3-state Potts model on the triangular lattice, with J₁, J₂, J₃ and J₅

The infinite triangular lattice consists of the integer points (x, y), with metric R² = x² + xy + y². Each site has one of 3 colours s, and H = Σ J δ(sᵢ, sⱼ), counting each pair once, with couplings labelled by symmetry class.

class | R² | example | pairs per site
1 | 1 | (0,0) to (1,0) | 3
2 | 3 | (0,0) to (1,1) | 3
3 | 4 | (0,0) to (2,0) | 3
5 | 9 | (0,0) to (3,0) | 3

Bound the ground-state energy per site, E₀, for (J₁, J₂, J₃, J₅) = (3, 1, 1, −1), (3, 1, 1, 1), (−5, 1, −1, 1), (2, 1, −1, 1), (−8, 4, 1, −1) and (6, 3, 5, 6).

With spatial averages P = ⟨δ(sᵢ, sⱼ)⟩, the energy per site is E = 3J₁P₁ + 3J₂P₂ + 3J₃P₃ + 3J₅P₅. An inequality that holds in every state of a small cluster can be averaged over all the cluster's symmetry images. That makes it a linear constraint on these moments in any configuration, periodic or not. Below, a, b, c, … are the values on a cluster's sites, in order, and brackets give the classes of their pairs. Each step adds a constraint that the last optimum violates, and minimizes E again. The steps were picked from a wider search, with the final certificate known.

For (3, 1, 1, −1), E = 9P₁ + 3P₂ + 3P₃ − 3P₅. Term by term, E ≥ −3 at the moments (P₁, P₂, P₃, P₅) = (0, 0, 0, 1).
On the rhombus a (0,0), b (1,0), c (0,1), d (1,1) [ab, ac, bc, bd, cd in class 1; ad in 2], unit weights give ⟨Σ N²⟩ = 4 + 10P₁ + 2P₂ ≥ 4+1+1, or L₁ = −1 + 5P₁ + P₂ ≥ 0. Here N is the total weight of the sites of one colour, and 3 integers with a given sum have the least Σ N² when as equal as possible. It was −1 at the last optimum; now linear programming gives E ≥ −6/5 at (1/5, 0, 0, 1).
On the 4-site cluster a (0,0), b (1,0), c (2,0), d (0,2) [ab, bc in 1; bd in 2; ac, ad, cd in 3], unit weights give ⟨Σ N²⟩ = 4 + 4P₁ + 2P₂ + 6P₃ ≥ 4+1+1, or L₂ = −1 + 2P₁ + P₂ + 3P₃ ≥ 0. It was −3/5; now E ≥ −3/5 at (1/5, 0, 1/5, 1).
On the centred triangle a (1,−1), b (−1,0), c (0,0), d (0,1) [ac, bc, cd in 1; ab, ad, bd in 2], unit weights give ⟨Σ N²⟩ = 4 + 6P₁ + 6P₂ ≥ 4+1+1, or L₃ = −1 + 3P₁ + 3P₂ ≥ 0. It was −2/5; now E ≥ −1/2 at (1/6, 1/6, 1/6, 1).
On a (0,0), b (1,0), c (2,0), d (0,1), e (0,2) [ab, ad, bc, bd, de in 1; be, cd in 2; ac, ae, ce in 3], unit weights give ⟨Σ N²⟩ = 5 + 10P₁ + 4P₂ + 6P₃ ≥ 4+4+1, or L₄ = −2 + 5P₁ + 2P₂ + 3P₃ ≥ 0. It was −1/3; now E ≥ −1/6 at (1/6, 1/6, 5/18, 1).
On (0,0), (1,0), (3,0) [ab in 1; bc in 3; ac in 5], weights 1, 1, −1 give ⟨Σ N²⟩ = 3 + 2P₁ − 2P₃ − 2P₅ ≥ 1, or L₅ = 1 + P₁ − P₃ − P₅ ≥ 0. It was −1/9; now E ≥ 0 at (0, 1, 0, 1).
The certificate is E = (3/2)L₄ + (3/2)L₅ + (3/2)(1 − P₅), in which no term is negative. From above, a search of periodic cells suggests colour 1 where x − y ≡ 0 mod 3; colour 2 for 2; otherwise colour 3 (3-site √3×√3 cell). Per cell 0 of 9, 9 of 9, 0 of 9 and 9 of 9 pairs are alike, which matches the optimum, so E₀ = 0.
Relative to the ordering energy (a uniformly random configuration’s energy minus this one’s), 4, the gap went 75%, 30%, 15%, 13%, 4.2%, 0, and dropping one constraint reopens it to 13% (L₄) or 4.2% (L₅). For general couplings the multipliers are 3J₂/2 on L₄, (9J₂ − 6J₃)/2 on L₅, 3J₁ − 12J₂ + 3J₃ on P₁ and (6J₃ − 9J₂ − 6J₅)/2 on (1 − P₅). Varying J₂ alone, the proof holds for 2/3 ≤ J₂ ≤ 1.

For (3, 1, 1, 1), E = 9P₁ + 3P₂ + 3P₃ + 3P₅. With L₁ to L₅, E ≥ 17/6 at (1/6, 1/6, 5/18, 0).
On the centred triangle a (0,0), b (3,0), c (1,1), d (0,3) [ac, bc, cd in 2; ab, ad, bd in 5], unit weights give ⟨Σ N²⟩ = 4 + 6P₂ + 6P₅ ≥ 4+1+1, or L₆ = −1 + 3P₂ + 3P₅ ≥ 0. It was −1/2; now E ≥ 43/15 at (2/15, 1/3, 2/9, 0).
On the straight row a (−1,0), b (0,0), c (1,0), d (2,0) [ab, bc, cd in 1; ac, bd in 3; ad in 5], unit weights give ⟨Σ N²⟩ = 4 + 6P₁ + 4P₃ + 2P₅ ≥ 4+1+1, or L₇ = −1 + 3P₁ + 2P₃ + P₅ ≥ 0. It was −7/45; now E ≥ 52/17 at (5/34, 9/34, 25/102, 7/102).
On the centred hexagon a (1,0), b (2,0), c (0,1), d (1,1), e (2,1), f (0,2), g (1,2) [ab, ac, ad, bd, be, cd, cf, de, df, dg, eg, fg in 1; ae, af, bc, bg, cg, ef in 2; ag, bf, ce in 3], unit weights give ⟨Σ N²⟩ = 7 + 24P₁ + 12P₂ + 6P₃ ≥ 9+4+4, or L₈ = −5 + 12P₁ + 6P₂ + 3P₃ ≥ 0. It was −31/34; now E ≥ 10/3 at (1/9, 4/9, 1/3, 0).
On the sites of L₆, weights 1, 1, −1, 1 give ⟨Σ N²⟩ = 4 − 6P₂ + 6P₅ ≥ 1+1, or L₉ = 1 − 3P₂ + 3P₅ ≥ 0. It was −1/3; now E ≥ 17/5 at (1/5, 1/3, 1/5, 0).
The certificate is E − 17/5 = (3/5)L₇ + (3/5)L₈ + (1/5)L₉ + (9/5)P₅. Take colour 1 at (2,−1), (−1,0), (0,0), (4,0), (1,1), (3,1), (5,1), (1,2), (0,5); colour 2 at (0,−1), (1,0), (5,0), (0,1), (2,1), (2,2), (0,3), (1,4), (1,5); otherwise colour 3, with periods (3,3), (−3,6) (27-site 3√3×3√3 cell). Per cell 15 of 81, 27 of 81, 24 of 81 and 0 of 81 pairs are alike, and the moments are (5/27, 1/3, 8/27, 0), so 17/5 ≤ E₀ ≤ 32/9. The gap, (3/5)·(4/27) + (3/5)·(1/9) = 7/45, comes from L₇ = 4/27 and L₈ = 1/9. The search did not close it.
Relative to the ordering energy, 6 − 32/9 = 22/9, the gap went 30%, 28%, 20%, 9.1%, 6.4%, and dropping one constraint widens it to 10% (L₇), 20% (L₈) or 9.1% (L₉). The simpler choice of colour 1 where x − y ≡ 0, 1, 5 mod 9; colour 2 for 3, 4, 8; otherwise colour 3 (9-site cell) has moments (2/9, 1/3, 2/9, 0), so the certificate's nonzero terms are L₇ = 1/9 and L₈ = 1/3, and it lies (3/5)·(1/9) + (3/5)·(1/3) = 4/15 above the lower bound.

For (−5, 1, −1, 1), E = −15P₁ + 3P₂ − 3P₃ + 3P₅. With L₁ to L₉, E ≥ −17 at (1, 0, 1, 1/3).
On (0,0), (1,0), (1,1) [ab, bc in 1; ac in 2], weights 1, −1, 1 give ⟨Σ N²⟩ = 3 − 4P₁ + 2P₂ ≥ 1, or L₁₀ = 1 − 2P₁ + P₂ ≥ 0. It was −1; now E ≥ −13 at (1, 1, 1, 2/3).
On (0,0), (3,0), (1,1) [ac, bc in 2; ab in 5], weights 1, 1, −1 give ⟨Σ N²⟩ = 3 − 4P₂ + 2P₅ ≥ 1, or L₁₁ = 1 − 2P₂ + P₅ ≥ 0. It was −1/3; now E ≥ −25/2 at (5/6, 2/3, 1, 1/3).
On (0,0), (2,0), (0,1) [ac in 1; bc in 2; ab in 3], weights −1, 1, 1 give ⟨Σ N²⟩ = 3 − 2P₁ + 2P₂ − 2P₃ ≥ 1, or L₁₂ = 1 − P₁ + P₂ − P₃ ≥ 0. It was −1/6; now E ≥ −12 at (1, 1, 1, 1).
The certificate is E + 12 = 6L₁₀ + 3L₁₁ + 3L₁₂. Take colour 1 everywhere. Per cell 3 of 3, 3 of 3, 3 of 3 and 3 of 3 pairs are alike, which matches the optimum, so E₀ = −12.
Relative to the ordering energy, −4 + 12 = 8, the gap went 63%, 13%, 6.3%, 0, and dropping one constraint reopens it to 38% (L₁₀), 13% (L₁₁) or 6.3% (L₁₂). For general couplings the multipliers are −3J₁ − 3J₂ − 6J₅ on L₁₀, 3J₅ on L₁₁, 3J₁ + 6J₂ + 12J₅ on L₁₂ and −3J₁ − 6J₂ − 3J₃ − 12J₅ on (1 − P₃). Varying J₃ alone, the proof holds for J₃ ≤ −1.

For (2, 1, −1, 1), E = 6P₁ + 3P₂ − 3P₃ + 3P₅. With L₁ to L₁₂, E ≥ −6/5 at (2/15, 1/3, 1, 0).
On the sites of L₁₂, weights 1, −1, 1 give ⟨Σ N²⟩ = 3 + 2P₁ − 2P₂ − 2P₃ ≥ 1, or L₁₃ = 1 + P₁ − P₂ − P₃ ≥ 0. It was −1/5; now E ≥ −1 at (1/6, 1/6, 1, 1/6).
The certificate is E + 1 = L₁ + L₆ + L₁₃ + 2(1 − P₃). Take colour 1 at (0,0); colour 2 at (1,1); otherwise colour 3, with periods (2,0), (0,2) (4-site 2×2 cell). Per cell 2 of 12, 2 of 12, 12 of 12 and 2 of 12 pairs are alike, which matches the optimum, so E₀ = −1.
Relative to the ordering energy, 3 + 1 = 4, the gap went 5.0%, 0, and dropping one constraint reopens it to 13% (L₆) or 5.0% (L₁₃). Dropping just L₁ costs nothing. As P₅ = 1/6 − (1/6)L₁ + (1/3)L₆ + (5/6)L₁₃ − (5/6)(1 − P₃), any configuration within ε of E₀ has 1/6 − (5/12)ε ≤ P₅ ≤ 1/6 + (5/6)ε.

For (−8, 4, 1, −1), E = −24P₁ + 12P₂ + 3P₃ − 3P₅. With L₁ to L₁₃, E ≥ −15 at (1, 1, 0, 1).
On the sites of L₅, weights −1, 1, 1 give ⟨Σ N²⟩ = 3 − 2P₁ + 2P₃ − 2P₅ ≥ 1, or L₁₄ = 1 − P₁ + P₃ − P₅ ≥ 0. It was −1; now E ≥ −27/2 at (1/2, 0, 0, 1/2).
On the sites of L₃, weights 1, 1, −1, 1 give ⟨Σ N²⟩ = 4 − 6P₁ + 6P₂ ≥ 1+1, or L₁₅ = 1 − 3P₁ + 3P₂ ≥ 0. It was −1/2; now E ≥ −13 at (2/3, 1/3, 0, 1/3).
The certificate is E + 13 = 9L₁₀ + 3L₁₄ + L₁₅. Take colour 1 where y ≡ 0, 1 mod 4; otherwise colour 2 (4-site cell). Per cell 8 of 12, 4 of 12, 4 of 12 and 8 of 12 pairs are alike, and the moments are (2/3, 1/3, 1/3, 2/3), so E₀ = −13.
Relative to the ordering energy, −4 + 13 = 9, the gap went 22%, 5.6%, 0, and dropping one constraint reopens it to 33% (L₁₀), 22% (L₁₄) or 5.6% (L₁₅). The simpler choice of colour 1 everywhere has moments (1, 1, 1, 1), so the certificate's nonzero term is L₁₅ = 1, and it lies 1 above the lower bound.

For (6, 3, 5, 6), E = 18P₁ + 9P₂ + 15P₃ + 18P₅. With L₁ to L₁₅, E ≥ 9 at (1/3, 1/3, 0, 0).
On a (0,0), b (1,0), c (2,0), d (3,0), e (0,1), f (2,1), g (0,2), k (1,2) [ab, ae, bc, be, cd, cf, df, eg, fk, gk in 1; bf, bg, ce, ck, ek, fg in 2; ac, ag, bd, bk, cg, dk, ef in 3; af, ak, de, dg in a further class 4, with R² = 7; ad in 5], weights 1, 1, 1, 1, −1, −1, 1, 1 give ⟨Σ N²⟩ = 8 − 4P₁ − 4P₂ + 14P₃ + 2P₅ ≥ 4+1+1, or L₁₆ = 1 − 2P₁ − 2P₂ + 7P₃ + P₅ ≥ 0. It was −1/3; now E ≥ 228/25 at (23/75, 1/3, 1/25, 0).
On the rhombus a (0,0), b (2,0), c (0,2), d (2,2) [ab, ac, bc, bd, cd in 3; ad in a further class 6, with R² = 12], unit weights give ⟨Σ N²⟩ = 4 + 10P₃ + 2P₆ ≥ 4+1+1, or −1 + 5P₃ + P₆ ≥ 0. On a (2,−1), b (0,0), c (3,0), d (2,2), e (0,3) [ab, ac, cd, de in 2; ad, bc, be, ce in 5; ae, bd in 6], weights −1, 1, 1, −1, 1 give ⟨Σ N²⟩ = 5 − 8P₂ + 8P₅ − 4P₆ ≥ 1, or 1 − 2P₂ + 2P₅ − P₆ ≥ 0. Adding these two cancels P₆ and leaves L₁₇ = −2P₂ + 5P₃ + 2P₅ ≥ 0. It was −7/15; now E ≥ 47/5 at (11/45, 1/3, 2/15, 0).
The certificate is E − 47/5 = (17/5)L₆ + 6L₇ + (3/5)L₁₇ + (3/5)P₅. Take colour 1 at (2,−1), (−1,0), (0,0), (4,0), (−1,1), (3,1), (4,1), (1,2), (0,5); colour 2 at (0,−1), (1,0), (2,0), (1,1), (5,1), (2,2), (0,3), (0,4), (1,5); otherwise colour 3, with periods (3,3), (−3,6) (27-site 3√3×3√3 cell). Per cell 21 of 81, 27 of 81, 12 of 81 and 0 of 81 pairs are alike, and the moments are (7/27, 1/3, 4/27, 0), so 47/5 ≤ E₀ ≤ 89/9. The gap, 6·(2/27) + (3/5)·(2/27) = 22/45, comes from L₇ = 2/27 and L₁₇ = 2/27. The search did not close it.
Relative to the ordering energy, 20 − 89/9 = 91/9, the gap went 8.8%, 7.6%, 4.8%, and dropping one constraint widens it to 17% (L₆), 9.8% (L₇) or 7.6% (L₁₇). The simpler choice of colour 1 where x − y ≡ 0, 1, 5 mod 9; colour 2 for 3, 4, 8; otherwise colour 3 (9-site cell) has moments (2/9, 1/3, 2/9, 0), so the certificate's nonzero terms are L₇ = 1/9 and L₁₇ = 4/9, and it lies 6·(1/9) + (3/5)·(4/9) = 14/15 above the lower bound.

The searches whose results were kept took 0.8 s.